The vorticity at which a superconducting disc nucleates in a non-uniform field

The linearized Ginzburg–Landau operator H = (−i∇ − A)² − 6r² acts on the continuum disc r < 1, with ∂ψ/∂r = −2ψ at r = 1. The field is B = 2 − 4r², plus a line of 2/3 flux quanta at the centre, where ψ vanishes, so A_φ = (2/3)/r + r − r³. Which angular factor e^(imφ) has the lowest level E, and what is E?

Bounds are rounded outwards (lower ones down, upper ones up). Gaps come from the printed numbers.

The enclosed flux is Φ = 2/3 + r² − r⁴ quanta, and sector m has the potential (m − Φ)²/r² − 6r². Since 2/3 ≤ Φ ≤ 11/12, any m < 0 or m > 1 has a higher potential everywhere than the nearer of those two, and can't be lowest. Put x = r² and write the radial function as r^|m − 2/3| f(x). For f > 0 obeying the boundary conditions, a sector's lowest level lies within the range of Hf/f (Barta). When its numerator and denominator are expanded in x^j(1 − x)^(n − j), with n the larger degree, Hf/f is a weighted mean of the ratios of their coefficients. Numerical solutions suggest separating the sectors at 2.3.

m = 1: Hf = [−12x f″ − 16f′ − (2 + 13x + 6x² − 3x³)f]/3, with f′(1) = −(7/6)f(1).
  f = 13 − 7x, f′ = −7,
  Hf/f = (86 − 155x + 13x² + 81x³ − 21x⁴)/(39 − 21x).
The ratios are 86/39 ≈ 2.21, 189/135 ≈ 1.40, 64/171 ≈ 0.37, −14/93 ≈ −0.15, 4/18 ≈ 0.22, all below 2.3.

m = 0: Hf = [−12x f″ − 20f′ + (4 − 19x − 6x² + 3x³)f]/3, with f′(1) = −(4/3)f(1).
  f = 6 − 2x − x², f′ = −2 − 2x,
  Hf/f = (64 − 58x − 2x² + 49x³ − 3x⁵)/(18 − 6x − 3x²).
The ratios are 64/18 ≈ 3.56, 262/84 ≈ 3.12, 406/153 ≈ 2.65, 335/135 ≈ 2.48, 180/57 ≈ 3.16, 50/9 ≈ 5.56, all above 2.3.

So the ground state has m = 1. Polynomials fitted to flatten Hf/f about the numerical energies, checked exactly, for it and for m = 0, which lies about 2.36 higher:
degree | E ≥ | E ≤ | m = 0 level ≥ | ≤ | E's gap/splitting | seconds
3 | 0.85 | 0.99 | 3.20 | 3.37 | 0.059 | 0.01
4 | 0.919 | 0.938 | 3.277 | 3.306 | 0.0081 | 0.01
6 | 0.92874 | 0.92888 | 3.29105 | 3.29129 | 5.9e-5 | 0.02
8 | 0.92881286 | 0.92881359 | 3.2911660 | 3.2911674 | 3.1e-7 | 0.03

The candidate sectors' lowest levels are about 3.291 (m = 0) and 0.929 (m = 1).

The lowest sector as B is scaled, with the flux line fixed:
factor | m | lower | upper
0.3 | 1 | 1.0880 | 1.0881
0.55 | 1 | 1.0208 | 1.0209
0.85 | 1 | 0.9553 | 0.9554
1 | 1 | 0.9288 | 0.9289
1.1 | 1 | 0.9134 | 0.9135
So E is lower at factor 0.55 than at 0.3, although the field is stronger.